Weighted clusters for the spin-1/2 Heisenberg model on the anisotropic triangular lattice, J = (1, 0.8)

Spins 1/2 sit on the infinite anisotropic triangular lattice. Its 2D cell has one site (A), and A(0,1) is A shifted by (0,1) cells. Each cell's three bonds form two symmetry classes:
class 1, J₁ = 1: A–A(0,1), A–A(1,−1) (making a connected net)
class 2, J₂ = 0.8: A–A(1,0) (making chains)
H = Σ J Sᵢ·Sⱼ counts each bond once, with ħ = 1. Bound the ground-state energy per site, e.

Bounds are rounded outwards (lower ones down, upper ones up), and a tiny safety margin can shift even round values. Unless stated otherwise, gaps and percentages come from the printed numbers.

Let c₁, c₂ be the means of ⟨S·S⟩ over each class. Then e = 2c₁ + 0.8 c₂. Adding angular momenta shows 4c₁ ≥ −3/2 on a four-arm star (A, A(0,1), A(0,−1), A(1,−1), A(−1,1)) and 2c₁ + c₂ ≥ −3/4 on a triangle (A, A(1,0), A(0,1)). Multiplying by 0.1 and 0.8 and summing gives e ≥ −0.7500.

Any state bounds e from above. These repeat a unit along the given cell vectors, perhaps with commuting or disjoint gates on top, so that interval arithmetic can evaluate them on the infinite lattice.
optimized unit | repeated by | e ≤
16 unentangled spins | (4,0) (2,−4) | −0.3535
three spins with 9 commuting gates exp(−iθSᶻSᶻ), one a bond, in local axes | (1,1) (1,−2) | −0.4698
one 16-site cluster | (4,−4) (2,2) | −0.4943
one 16-site cluster joined by three 4-site gates | (4,−4) (2,2) | −0.5171

For Anderson's cluster bound, spread one cell's total couplings, 2 for c₁ and 0.8 for c₂, over the matching terms in a cluster, to make an operator W. Averaged over its symmetry copies, ⟨W⟩ = e in the ground state, so e ≥ λ for its lowest eigenvalue λ. The weights can be tuned, and other terms added with weights that cancel over equivalent places, since neither changes that average. These are six of 48 clusters tried with tuned weights, each the best trade-off of bound and simplicity in its size range, except V, picked as a weaker contrast:
I, A with four of its six neighbours: A, A(0,1), A(0,−1), A(1,−1), A(−1,1)
II, A with its six neighbours: A, A(1,0), A(−1,0), A(0,1), A(0,−1), A(1,−1), A(−1,1)
III, a triangle with seven of its nine neighbours and one further site: A, A(1,0), A(0,1), A(1,−1), A(0,2), A(−1,2), A(−1,3), A(1,1), A(−1,1), A(0,−1), A(2,−1)
IV, a class-2 bond with six of its eight neighbours and four further sites: A, A(1,0), A(0,1), A(1,−1), A(0,−1), A(1,1), A(−1,1), A(2,−1), A(0,2), A(1,−2), A(−1,2), A(2,−2)
V, A with its six neighbours and six further sites: A, A(1,0), A(−1,0), A(0,1), A(0,−1), A(1,−1), A(−1,1), A(1,−2), A(−1,2), A(1,1), A(−1,−1), A(2,−1), A(−2,1)
VI, a class-2 bond with its eight neighbours and six further sites: A, A(1,0), A(0,1), A(1,−1), A(−1,0), A(2,0), A(0,−1), A(1,1), A(−1,1), A(2,−1), A(0,2), A(1,−2), A(−1,2), A(2,−2), A(−1,3), A(2,−3)

The table has certified lower bounds on e, with the number of free weights in brackets. The gap is from a row's best bound to the best trial state's energy, relative to that energy's magnitude, 0.5171.
cluster | sites | bonds by class | equal weights | tuned weights | added pair terms | added four-site terms | gap | seconds
I | 5 | 4+2 | −0.7001 | none free | none free | none free | 35% | <0.1
II | 7 | 8+4 | −0.7506 | −0.6096 (2) | none free | none free | 18% | <0.1
III | 11 | 14+6 | −0.6876 | −0.5949 (9) | −0.5866 (20) | not run | 13% | 0.7
IV | 12 | 16+7 | −0.7022 | −0.5838 (5) | −0.5819 (10) | −0.5716 (117) | 11% | 9
V | 13 | 16+8 | −0.6891 | −0.5943 (5) | −0.5886 (12) | not run | 14% | 1
VI | 16 | 24+9 | −0.6390 | −0.5776 (8) | −0.5719 (23) | not run | 11% | 24
On IV, tuned weights close 64% of the gap from −0.7022, added pair terms 1.0% and added four-site terms 5.6%. The 12 sites of IV beat the 13 of V by 0.017.

Number the sites of VI from 1 to 16. Each row's terms share its weight evenly.
for | terms | equal weight | mean in a ground state of that W | tuned weight
c₁ | 1–3, 1–4, 2–3, 2–4 | 1/3 | −0.217 | 0.879
c₁ | 1–7, 1–9, 2–8, 2–10 | 1/3 | −0.330 | 0.442
c₁ | 3–11, 3–13, 4–12, 4–14 | 1/3 | −0.358 | 0.471
c₁ | 5–7, 5–9, 6–8, 6–10 | 1/3 | −0.469 | 0.065
c₁ | 7–12, 8–11, 9–13, 10–14 | 1/3 | −0.251 | 0.104
c₁ | 11–15, 12–16, 13–15, 14–16 | 1/3 | −0.425 | 0.039
c₂ | 1–2 | 4/45 | −0.090 | 0.188
c₂ | 1–5, 2–6 | 8/45 | 0.144 | 0.09
c₂ | 3–8, 3–9, 4–7, 4–10 | 16/45 | 0.011 | 0.422
c₂ | 11–13, 12–14 | 8/45 | 0.129 | 0.1
Equal weights let c₁ be −0.469 on 5–7 but −0.217 on the equivalent 1–3. Tuning gives these two terms the weights 0.016 and 0.22, and both means become −0.282 in a mixture of the tuned W's lowest states. For total Sᶻ = 0, 1, 2, 3, 4, W's lowest levels are −0.5775, −0.5775, −0.5642, −0.5461, −0.5214, and no other sector goes below the least of them. With these rounded weights, interval Cholesky factorization proves W ≥ −0.5776, so e ≥ −0.5776.

That optimum still tells apart operators that the lattice makes equivalent. Added terms equalize the sets (a), (b) and (c) in turn, each the best of up to four tried, using seven of the 15 further free weights.
set | added terms | mean just before its turn | weight
(a) | S·S on 1–11, 1–14, 2–12, 2–13 | 0.033 | 0.033
(a) | S·S on 3–7, 3–10, 4–8, 4–9 | 0.037 | 0.06
(a) | S·S on 5–12, 5–13, 6–11, 6–14 | −0.019 | −0.056
(a) | S·S on 7–16, 8–15, 9–15, 10–16 | 0.009 | −0.037
(b) | S·S on 1–12, 1–13, 2–11, 2–14 | 0.183 | 0.033
(b) | S·S on 3–4 | 0.171 | 0.001
(b) | S·S on 3–15, 4–16 | 0.158 | −0.079
(b) | S·S on 7–9, 8–10 | 0.219 | 0.045
(c) | S·S on 1–6, 2–5 | −0.096 | 0.018
(c) | S·S on 7–10, 8–9 | −0.138 | −0.018
The ten earlier weights are now 0.924, 0.493, 0.463, 0.053, 0.073, −0.006, 0.197, 0.125, 0.405, 0.073. With this rounding, W ≥ −0.5733, so e ≥ −0.5733, a gain of 0.0043. With unrounded weights, the three steps bring 32%, 60% and 8% of the gain. The table's −0.5719 comes from a separate certificate, with all 23 free weights tuned to seven decimals.

The best lower bound is the table's entry for IV with added four-site terms, whose certificate isn't printed. So −0.5716 ≤ e ≤ −0.5171, which is 0.1636 to 0.2181 below the unentangled state's −0.3535. Diagonalizing 16 sites with periods (4,0) (2,−4) gives an uncertified −0.5858, which the lower bound rules out for the infinite lattice.
uncertified mean | optimum of cluster IV | best trial state | difference × coefficient in e
c₁ | −0.2853 | −0.3169 | −0.0632
c₂ | −0.0011 | 0.1459 | 0.1176
The last column adds up to 0.0544, which differs from cluster IV's gap of 0.0545 owing to rounding.

Retuning cluster IV, without added terms, at other values of J₂ gives these bounds, beside its uncertified means:
J₂ | e ≥ | c₁ | c₂
0.2 | −0.6738 | −0.36 | 0.21
0.4 | −0.6318 | −0.36 | 0.20
0.6 | −0.5941 | −0.35 | 0.16
1.2 | −0.6826 | −0.12 | −0.37
1.6 | −0.8497 | −0.07 | −0.45
Used as a trial state at another J₂, the original ground state has energy e + (c₂)(J₂ − 0.8), which can't be below that row's bound. Since e ≤ −0.5171, J₂ = 1.2 gives c₂ ≥ (−0.6826 + 0.5171)/0.4 ≥ −0.414.